Temple's bound for LiH₂⁴⁺ as a triangle

Nuclei 1–3, of charges 1, 1, 3, are fixed in order around an equilateral triangle of side 3 about the origin of the xy plane, with 1 on the x axis. An electron in ℝ³, at distances r₁, r₂, r₃ from them, has H = −½Δ − 1/r₁ − 1/r₂ − 3/r₃ in atomic units. We enclose its ground energy E from a trial function's mean ⟨H⟩ and variance σ².

Bounds are rounded outwards (lower ones down, upper ones up), and gaps come from the printed numbers. Each basis's ⟨H⟩ and Eckart's numerator are rounded up, and ρ and Eckart's denominator down.

The point group C₂v makes the sites within {1,2} equivalent. The distances, which the sums use unrounded, are
site | to 1 | to 2 | to 3 | others' charge/distance, summed | ⟨H⟩ in its 1s orbital
1 | 0 | 3 | 3 | 1.33 | −1.82
3 | 3 | 3 | 0 | 0.667 | −5.17

The ground state has no node, so the group leaves it unchanged, and all trial functions below are invariant too. If ρ is at most the next level of that symmetry, then ⟨(H−E)(H−ρ)⟩ ≥ 0, so E ≥ ⟨H⟩ − σ²/(ρ − ⟨H⟩) once ⟨H⟩ < ρ. Birman–Schwinger with N Sturmian shells on each of the 3 sites and a bounded tail certifies these floors under the first three such levels:
N | lowest | second | third | time
2 | −6.73 | −2.76 | −2.37 | 40 ms
4 | −5.79 | −2.22 | −1.84 | 30 ms
6 | −5.44 | −2.16 | −1.73 | 50 ms
8 | −5.32 | −2.14 | −1.69 | 0.1 s
12 | −5.23 | −2.13 | −1.66 | 1.0 s
17 | −5.193 | −2.125 | −1.648 | 11 s
So take ρ = −2.13.

As a first trial function u, add up
2e^(−0.8r₃²) + 10e^(−4r₃²) + 8e^(−25r₃²).
With T = −½Δ and V = T − H, normalized u has ⟨T⟩ = 4.67, ⟨V⟩ = 9.78, ‖Tu‖² = 77.6, 2⟨Tu,Vu⟩ = 201.0 and ⟨V²⟩ = 170.0. So ⟨H⟩ is in [−5.11, −5.10] and σ² = ‖Hu‖² − ⟨H⟩² ≈ 77.6 − 201.0 + 170.0 − 26.1, from unrounded integrals, is at most 20.6, which gives E ≥ −5.11 − 20.6/2.97 ≥ −12.1.

Now give each site Gaussians with exponents 0.2×2.5ʲ, j = 0–31 for s, 1–10 for p, 1–6 for d and 2–4 for f, and keep their combinations of that symmetry; the interval integrals take 3.6 s. Temple uses the Ritz vector, and Lehmann's bound is Temple's maximized over the basis, which grows in j or in angular momentum, whichever gives the smaller σ². The split is the percentage of σ² within 0.04 of a site, from 0.04 to 0.4, and beyond 0.4 (uncertified).
basis | size | ⟨H⟩ | σ² ≤ | split | Temple | Lehmann | its gap/(−E)
s, j≤3 | 8 | −4.731 | 20.0 | 38/54/8 | −12.43 | −7.20 | 48%
s, j≤6 | 14 | −5.153 | 15.2 | 87/13/<1 | −10.19 | −6.84 | 33%
s, j≤10 | 22 | −5.166 | 3.06 | 99/1/<1 | −6.18 | −5.85 | 13%
s, j≤15 | 32 | −5.166 | 0.326 | 99/<1/1 | −5.28 | −5.27 | 2.0%
s, j≤20 | 42 | −5.1666 | 0.0374 | 88/1/11 | −5.179 | −5.179 | 0.24%
s, j≤25 | 52 | −5.16669 | 0.00787 | 42/6/52 | −5.1693 | −5.1692 | 0.049%
sp, j≤25 | 82 | −5.16770 | 0.00372 | 89/1/10 | −5.1690 | −5.1690 | 0.025%
sp, j≤31 | 94 | −5.167701 | 0.000654 | 35/6/59 | −5.16792 | −5.16790 | 0.0039%
spd, j≤31 | 124 | −5.167730 | 0.000487 | 46/8/46 | −5.16790 | −5.16788 | 0.0029%
spdf, j≤31 | 142 | −5.167733 | 0.000461 | 48/8/44 | −5.16789 | −5.16788 | 0.0028%
In the last row Temple's bound is 0.000461/3.04 ≈ 0.00015 under ⟨H⟩, and beats the Sturmian floor −5.193.

Raising the top exponent from 1907 to 186265 divides σ² by 9.4 and lifts Temple's bound by 0.90, while the unrounded ⟨H⟩ moves by 6×10⁻⁵. A missing cusp costs variance in proportion to (charge × ψ)² at the site. The best ψ has |ψ| = 0.0011 at {1,2} and |ψ| = 2.9 at {3}, which, counting every site, predicts shares of <1% and 100%; within 0.04 of the sites, the row s, j≤10 has <1% and 100%. In the row s, j≤3, Lehmann's vector cuts Temple's error, measured from −5.167733, 3.6-fold although only 29% of it is the wanted state; 38% is the last row's second Ritz state, at −2.12.

Leaving out some of the 142 functions moves the two unrounded bounds as follows:
left out | ⟨H⟩ rises by | Lehmann falls by
j>10 | 6.1×10⁻⁵ | 0.30
exponents up to 0.5 | 0.0047 | 0.0018
p | 0.00089 | 0.00028
d | 2.7×10⁻⁵ | 2.0×10⁻⁵
f | 2.4×10⁻⁶ | 3.6×10⁻⁶
those on {1,2} | 2.2×10⁻⁶ | 2.8×10⁻⁶
those on {3} | 3.0 | 61

With ρ = −2.76 from N = 2, Temple's last gap would be 0.00019 in place of 0.00015. Lehmann's method with two levels under ρ = −1.65 gives E ≥ −5.16786. Its floor for the second level of this symmetry is no better than the Sturmian one, which, with the second Ritz value, puts that level in [−2.1250, −2.1180], which is [3.0427, 3.0499] above E. By Eckart's inequality, at most (⟨H⟩ − E)/(ρ − E) ≤ 0.00013/3.03 ≤ 4.3×10⁻⁵ of the last Ritz vector's squared norm lies outside the true state. Altogether −5.16786 ≤ E ≤ −5.167733.